Relaxation rate of a birth–death process with saturable gain

A count n = 0, 1, 2, … rises by one at rate b(n) = 4n + 16(n + 1)/(n + 6) (division + saturable gain) and falls by one at rate d(n) = 0.02n(n − 1)(n − 2) + 0.5n(n + 5) (three-body loss + recombination with an excess partner). Bound the generator's gap Δ, with no cut-off on n.

Bounds are rounded outwards (lower ones down, upper ones up), and the constant B in Hardy's inequality is rounded up. Percentages come from the printed bounds.

For any observable f, the differences f(n+1) − f(n) decay under a tridiagonal matrix whose row n is −d(n), a(n) = b(n) + d(n+1), −b(n+1). Constants drop out, so its lowest level is Δ. A positive trial vector with successive ratios v(n) gives Chen's Barta-type bound Δ ≥ inf κ(n), κ = a(n) − d(n)/v(n−1) − b(n+1)v(n).
With v = 1, κ = (3n⁴ + 86n³ + 687n² + 1324n − 6100)/[50(n + 6)(n + 7)], and runs −61/21, −10/7, 2/225, 1.47, 2.99, 4.59, …. Its least value is at n = 0, and gives no bound.

From π(n+1)/π(n) = b(n)/d(n+1), the equilibrium π runs 0.107, 0.095, 0.116, 0.135, 0.139, 0.127, 0.103, 0.075, 0.048, 0.028, 0.015, 0.0069, 0.0030, …, with median 4 and peaks at 0 and 4. Hardy's inequality gives Δ ≥ 1/(4B), where B is the largest product of a tail's probability and the resistance Σ1/(πb) between it and the median. From the unrounded π, the largest on each side are 0.107 × 5.73 for n ≤ 0 and 0.280 × 0.573 for n ≥ 6. So Δ ≥ 1/(4 × 0.614) ≥ 0.407.

To force κ ≥ x, take p(n) = b(n+1)v(n) from the pivots p(n) = a(n) − x − b(n)d(n)/p(n−1). Long values of b, d and a are shown to five digits, but used unrounded:
n | b | d | a | p at x = 1.68, rounded down | at 1.7, up
0 | 8/3 | 0 | 17/3 | 3.986 | 3.967
1 | 60/7 | 3 | 109/7 | 7.44 | 7.39
2 | 14 | 7 | 26.12 | 11.26 | 11.16
3 | 172/9 | 12.12 | 8458/225 | 15.34 | 15.14
4 | 24 | 18.48 | 50.2 | 19.6 | 19.21
5 | 316/11 | 26.2 | 3527/55 | 24.04 | 23.25
6 | 100/3 | 35.4 | 1193/15 | 28.76 | 27.09
7 | 492/13 | 46.2 | 96.566 | 34.09 | 30.33
8 | 296/7 | 58.72 | 115.37 | 40.84 | 31.8
9 | 140/3 | 73.08 | 2041/15 | 50.88 | 27.13
10 | 51 | 89.4 | 158.8 | 67.5 | −10.95
11 | 940/17 | 107.8 | 15614/85 | – | –
As p(10) ≥ b(11), continue with v = 1. Then κ(11 + j) − 1.68 ≥ (3j⁴ + 218j³ + 5619j² + 60688j + 224276)/[50(j + 17)(j + 18)] ≥ 0, so Δ ≥ 1.68. The pivot −10.95 shows that a finite block has a level at or below 1.7, so Δ ≤ 1.7.

The same two tests, with x optimized:
pivots kept | tail v | Δ ≥ | Δ ≤ | width over the best upper bound | seconds
2 | 1 | none | 3.54 | – | 0.1
5 | 1 | 0.778 | 2.05 | 75% | 0.2
7 | 1 | 1.51 | 1.82 | 18% | 0.1
10 | 1 | 1.6819 | 1.707 | 1.5% | 0.1
12 | 1 | 1.6903 | 1.6941 | 0.22% | 0.2
15 | 1 | 1.69141 | 1.69154 | 0.0077% | 0.1
17 | 1 | 1.69144 | 1.69145 | <0.001% | 0.2

So 1.69144 ≤ Δ ≤ 1.69145, a width of under 0.001% of the upper bound. Hardy reaches 24% of that bound. The test function n has ⟨b⟩/Var n ≈ 23.3/7.06, about 1.95 times that bound (uncertified).